An angle-dependent inverse-square term in three dimensions

(a) In polar coordinates in three dimensions, let K = −∇² − 1/r + V(θ)/r² with V = 2 + 4 cos²θ (ħ²/2m = 1). Decide whether K is bounded below on states with L_z = 1, and if so enclose its lowest energy E₀ there.
(b) As in (a), with V = 2 + 6 cos²θ.
(c) As in (a), with V = 2 + 10 cos²θ.

Bounds are rounded outwards (lower ones down, upper ones up). Gaps and percentages come from the rounded numbers as printed.

(a) Let Λ be the lowest level with L_z = 1 of the angular operator H = L² + V. The radial problem has Λ/r², so by Hardy's inequality K is bounded below in this sector if Λ > −1/4, and not if Λ < −1/4. Writing ψ = f(θ) sin θ e^(iϕ) turns H into −Δ + V on f, where Δf = f″ + 3f′ cot θ, with weight sin³θ, and V gains the constant 2. With c = cos θ ∈ [−1, 1] and the constant 2 included, V = 4c² + 4.

For real W(θ), integrating ‖f′ + Wf‖² by parts gives H = A†A + U, with A = d/dθ + W and U = V + div W − W², where div W = W′ + 3W cot θ. As A†A ≥ 0, Λ ≥ inf U, and a number lies under U if the difference can be written with no negative term. With W = (bc³ + ac) sin θ, U = b²c⁸ + (2ab − b²)c⁶ + (a² − 2ab + 7b)c⁴ + (−a² + 5a − 3b + 4)c² + 4 − a, and inf U is largest near a = −0.733 and b = −0.0728. For W = (−7c³/100 − 11c/15) sin θ,
  div W = −49c⁴/100 − 1037c²/300 + 11/15 and W² = −49c⁸/10000 − 2933c⁶/30000 − 979c⁴/2250 + 121c²/225
  U = 49c⁸/10000 + 2933c⁶/30000 − 247c⁴/4500 + c²/180 + 71/15
  U − 1183/250 = (c² − 1/3)²(49c⁴/10000 + 3031c²/30000 + 1073/90000) + 41c²/18000 + 7/810000 ≥ 0
so Λ ≥ 1183/250 = 4.732.

Take f = 1 − c²/3, so that f′ = (2c/3) sin θ. Averaging over the normalized measure, ⟨cⁿ⁺²⟩/⟨cⁿ⟩ = (n + 1)/(n + 5) and odd moments vanish, so ⟨c²⟩ = 1/5, ⟨c⁴⟩ = 3/35 and ⟨c⁶⟩ = 1/21. Then
  norm = ⟨c⁴/9 − 2c²/3 + 1⟩ = 1/105 − 2/15 + 1 = 92/105
  kinetic = ⟨−4c⁴/9 + 4c²/9⟩ = −4/105 + 4/45 = 16/315
  potential = ⟨4c⁶/9 − 20c⁴/9 + 4c²/3 + 4⟩ = 4/189 − 4/21 + 4/15 + 4 = 3872/945
and Λ ≤ (16/315 + 3872/945)/(92/105) = 980/207 < 4.7342996.

So K is bounded below in this sector. Its Friedrichs extension has E₀ = −1/(1 + 2√(Λ + 1/4))², which increases with Λ: E₀ ≥ −1/(1 + 2√(2491/500))² > −0.0334940 and E₀ ≤ −1/(1 + 2√(4127/828))² < −0.0334813.

So −0.0334940 ≤ E₀ ≤ −0.0334813, a gap of 0.038% of the binding energy. Numerically (uncertified) E₀ ≈ −0.03348234. On the same scale the lower bound misses it by 0.035%, and the upper by under 0.01%.

(b) With c = cos θ ∈ [−1, 1] and the constant 2 included, V = 6c² + 4.

With W = ac sin θ, U = a²c⁴ + (−a² + 5a + 6)c² + 4 − a, and inf U is largest near a = −1.05. For W = −(17c/16) sin θ,
  div W = 17/16 − 85c²/16 and W² = 289c²/256 − 289c⁴/256
  U = 289c⁴/256 − 113c²/256 + 81/16
  U − 12847/2560 = 289c⁴/256 − 113c²/256 + 113/2560 = (565/512)(c² − 1/5)² + 13c⁴/512 ≥ 0
so Λ ≥ 12847/2560 > 5.018359.

Take f = 1 − c²/2, so that f′ = c sin θ. Averaging over the normalized measure, ⟨cⁿ⁺²⟩/⟨cⁿ⟩ = (n + 1)/(n + 5) and odd moments vanish, so ⟨c²⟩ = 1/5, ⟨c⁴⟩ = 3/35 and ⟨c⁶⟩ = 1/21. Then
  norm = ⟨c⁴/4 − c² + 1⟩ = 3/140 − 1/5 + 1 = 23/28
  kinetic = ⟨−c⁴ + c²⟩ = −3/35 + 1/5 = 4/35
  potential = ⟨3c⁶/2 − 5c⁴ + 2c² + 4⟩ = 1/14 − 3/7 + 2/5 + 4 = 283/70
and Λ ≤ (4/35 + 283/70)/(23/28) = 582/115 < 5.060870.

So K is bounded below in this sector. Its Friedrichs extension has E₀ = −1/(1 + 2√(Λ + 1/4))², which increases with Λ: E₀ ≥ −1/(1 + 2√(13487/2560))² > −0.031996 and E₀ ≤ −1/(1 + 2√(2443/460))² < −0.031784.

So −0.031996 ≤ E₀ ≤ −0.031784, a gap of 0.67% of the binding energy. Numerically (uncertified) E₀ ≈ −0.0317940. On the same scale the lower bound misses it by 0.64%, and the upper by 0.031%.

(c) With c = cos θ ∈ [−1, 1] and the constant 2 included, V = 10c² + 4.

With W = ac sin θ, U = a²c⁴ + (−a² + 5a + 10)c² + 4 − a, and inf U is largest near a = −1.61. For W = −(8c/5) sin θ,
  div W = 8/5 − 8c² and W² = 64c²/25 − 64c⁴/25
  U = 64c⁴/25 − 14c²/25 + 28/5
  U − 167/30 = 64c⁴/25 − 14c²/25 + 1/30 = (64/25)(c² − 7/64)² + 13/4800 ≥ 0
so Λ ≥ 167/30 > 5.566666.

Take f = 1 − 2c²/3, so that f′ = (4c/3) sin θ. Averaging over the normalized measure, ⟨cⁿ⁺²⟩/⟨cⁿ⟩ = (n + 1)/(n + 5) and odd moments vanish, so ⟨c²⟩ = 1/5, ⟨c⁴⟩ = 3/35 and ⟨c⁶⟩ = 1/21. Then
  norm = ⟨4c⁴/9 − 4c²/3 + 1⟩ = 4/105 − 4/15 + 1 = 27/35
  kinetic = ⟨−16c⁴/9 + 16c²/9⟩ = −16/105 + 16/45 = 64/315
  potential = ⟨40c⁶/9 − 104c⁴/9 + 14c²/3 + 4⟩ = 40/189 − 104/105 + 14/15 + 4 = 3926/945
and Λ ≤ (64/315 + 3926/945)/(27/35) = 4118/729 < 5.648835.

So K is bounded below in this sector. Its Friedrichs extension has E₀ = −1/(1 + 2√(Λ + 1/4))², which increases with Λ: E₀ ≥ −1/(1 + 2√(349/60))² > −0.029487 and E₀ ≤ −1/(1 + 2√(17201/2916))² < −0.029145.

So −0.029487 ≤ E₀ ≤ −0.029145, a gap of 1.2% of the binding energy. Numerically (uncertified) E₀ ≈ −0.0291660. On the same scale the lower bound misses it by 1.1%, and the upper by 0.072%.